Spin conditions in density-matrix bounds: FCSi, (9e, 7o)

The model geometry is linear, with these bond lengths in Å: C–F 1.28; Si–C 1.70. H is the Coulomb Hamiltonian of 9 electrons in the 7 natural orbitals of a ²B₁ CASSCF/cc-pVDZ solution, with 10 inner orbitals (8 a₁, 1 b₁, 1 b₂) kept full. This finite model is defined by its integrals in double precision, and its lower bounds say nothing about the continuum.

Orbitals (C2v labels; main atomic weights):
1 (b₂), 2 (b₁): F 2pπ
3 (a₁): σ on Si; Si 3s 73%, Si 3p 24%
4 (b₂): π(Si–C); C 2p 54%, Si 3p 44%
5 (b₁): π(Si–C); C 2p 59%, Si 3p 34%
6 (b₂): π*(Si–C); Si 3p 56%, C 2p 41%
7 (b₁): π*(Si–C); Si 3p 63%, C 2p 29%

The determinant Φ with occupations |2222100⟩ and unpaired spins up lies at −426.0911 hartree. E is H's lowest doublet eigenvalue, in millihartree (mEh) from there, and −E will be called the correlation energy. How much does each way of imposing the spin tighten the lower bound, and can the bounds order the doublet and the quartet of this H?

Energy bounds are rounded outwards (lower ones down, upper ones up). The gaps and percentages that follow come from the printed numbers.

⟨H⟩ is linear in the one- and two-electron density matrices (the moments), so its minimum under conditions that every state obeys is a lower bound, here certified in interval arithmetic. The minimizing moments are called the optimum. With annihilators a, occupations n = a†a and their total N, ⟨B†B⟩ ≥ 0 for any linear combination B of monomials aa (D), a†a† (Q) or a†a (G). For aaa (T1) or a†aa (T2), the three-electron terms cancel in ⟨B†B + BB†⟩ ≥ 0. T2′ is ⟨B†B + CC†⟩ ≥ 0, where C is of type a†aa and B adds single annihilators to it.

Full CI (140 ²B₁ functions) gives a state Ψ with the leading weights |2222100⟩ 0.917, |2220120⟩ 0.036, |2221011⟩ 0.019, |2202102⟩ 0.013, |2202201⟩ 0.0057, |2202120⟩ 0.0026 and occupations 1.999, 1.998, 1.953, 1.903, 0.988, 0.103, 0.057. Another doublet lies only about 8.2 mEh higher, so an optimum may resemble a mixture of states more than Ψ. Ψ proves E ≤ −54.963 and is numerically exact, so a lower bound's gap to that is its own slack. The lowest quartet (⁴B₁, led by |2221110⟩ 0.964, |2201112⟩ 0.016) is at most 73.303 and the lowest sextet (⁶A₁, led by |2211111⟩ 0.995, |1212111⟩ 0.0034) is at most 213.6.

With only ⟨X(N − 9)⟩ = 0, for X = 1 or a†a, every spin is admitted. ⟨X(S_z − 1/2)⟩ = 0 admits every S ≥ 1/2. ⟨S²⟩ = 3/4 can also be put on spin-averaged moments. One can also fix ⟨S²⟩ together with any S_z of the doublet. In the top component, S_z = 1/2, which is Ψ's and has 5 ↑ and 4 ↓ electrons, ⟨S₋S₊⟩ = 3/4 − 1/2×3/2 = 0, so ⟨XS₊⟩ = 0 as well.

Lower bounds on E, with gaps over the correlation energy (– was not run):
imposed | moments | DQG | DQG+T1 | DQG+T1+T2′ | seconds | ⟨S²⟩ at DQG
no spin | 239 | −75.1 (37%) | −62.76 (14%) | −56.499 (2.8%) | 0.08/0.2/0.8 | 0.80
S², averaged | 239 | −75.1 (37%) | −62.70 (14%) | −56.165 (2.2%) | 0.1/0.2/0.8 | 0.75
S_z = 1/2 alone | 585 | −63.49 (16%) | −57.24 (4.1%) | – | 0.3/0.5 | 0.84
S², S_z = 1/2, S₊ | 585 | −62.99 (15%) | −57.09 (3.9%) | −55.089 (0.23%) | 0.2/0.6/3.7 | 0.75

The top component closes 60% of the averaged DQG gap.

With S_z = 1/2 alone, the DQG optimum breaks ⟨XS₊⟩ = 0 for X = a†₅↓a₅↑.
term of XS₊ | Ψ | that optimum
a†₁↑a†₅↓a₅↑a₁↓ | 0.000 | 0.000
a†₂↑a†₅↓a₅↑a₂↓ | 0.000 | 0.000
a†₃↑a†₅↓a₅↑a₃↓ | 0.000 | 0.001
a†₄↑a†₅↓a₅↑a₄↓ | −0.001 | 0.020
n₅↓ − n₅↑n₅↓ | 0.002 | 0.032
a†₅↓a†₆↑a₆↓a₅↑ | −0.001 | −0.003
a†₅↓a†₇↑a₇↓a₅↑ | 0.000 | −0.006
sum | 0.000 | 0.044

Even in the top component, the DQG optimum violates T1, for example on orbitals 3 [σ on Si], 5 [π(Si–C)] and 7 [π*(Si–C)]. For B = a₇↑a₅↓a₃↓ (braces are anticommutators), {B†, B} = n₃↓n₅↓n₇↑ + (1−n₃↓)(1−n₅↓)(1−n₇↑) = 1 − n₃↓ − n₅↓ − n₇↑ + n₃↓n₅↓ + n₃↓n₇↑ + n₅↓n₇↑ has the mean 0.003 in Ψ, but −0.013 in that optimum. Alone, this inequality gives E ≥ −62.71, closing 3.5% of the gap.

There too, the DQG optimum violates T2, for example on orbitals 4, 5 [π(Si–C)] and 6, 7 [π*(Si–C)]. Take B₁ = a†₅↑a₄↓a₄↑ and B₂ = a†₇↑a₆↑a₄↓.
rounded mean of | Ψ | DQG
{B₁†, B₁} = n₄↑n₄↓(1−n₅↑) + (1−n₄↑)(1−n₄↓)n₅↑ = n₅↑ + n₄↑n₄↓ − n₄↑n₅↑ − n₄↓n₅↑ | 0.038 | 0.050
{B₂†, B₂} = n₄↓n₆↑(1−n₇↑) + (1−n₄↓)(1−n₆↑)n₇↑ | 0.016 | −0.003
{B₁†, B₂} = −[n₄↓ + (1−n₄↓)]a†₄↑a†₇↑a₆↑a₅↑ = −a†₄↑a†₇↑a₆↑a₅↑ | −0.020 | −0.030
The last column's −0.003 for B₂ is already impossible, and the cross term makes it worse. For B = B₁ + 2B₂, ⟨B†B + BB†⟩ = 0.050 − 4×0.003 − 4×0.030 = −0.082, against 0.022 in Ψ. Alone, this 2×2 block gives E ≥ −62.72, closing 3.4% of the gap.

With averaged moments, the DQG optimum violates T1, for example on orbitals 5 [π(Si–C)] and 7 [π*(Si–C)]. For B = a₇↑a₅↓a₅↑, {B†, B} = n₅↑n₅↓n₇↑ + (1−n₅↑)(1−n₅↓)(1−n₇↑) = 1 − n₅↑ − n₅↓ − n₇↑ + n₅↑n₅↓ + n₅↑n₇↑ + n₅↓n₇↑ has the mean 0.013 in the averaged Ψ, but −0.023 in that optimum.

The quartet is bounded with averaged moments and ⟨S²⟩ = 15/4. With the top component's bounds and the two trial energies, that encloses its height above the doublet.
conditions | quartet ≥ | at least | at most
DQG | 24.4 | 24.4 − (−54.963) = 79.363 | 73.303 − (−62.99) = 136.293
DQG+T1 | 39.2 | 39.2 − (−54.963) = 94.163 | 73.303 − (−57.09) = 130.393
DQG+T1+T2′ | 40.5 | 40.5 − (−54.963) = 95.463 | 73.303 − (−55.089) = 128.392
DQG proves that the doublet is the lower of the two in these orbitals, and the last rung pins the splitting to a width of 32.929, or 26% of the trial energies' difference.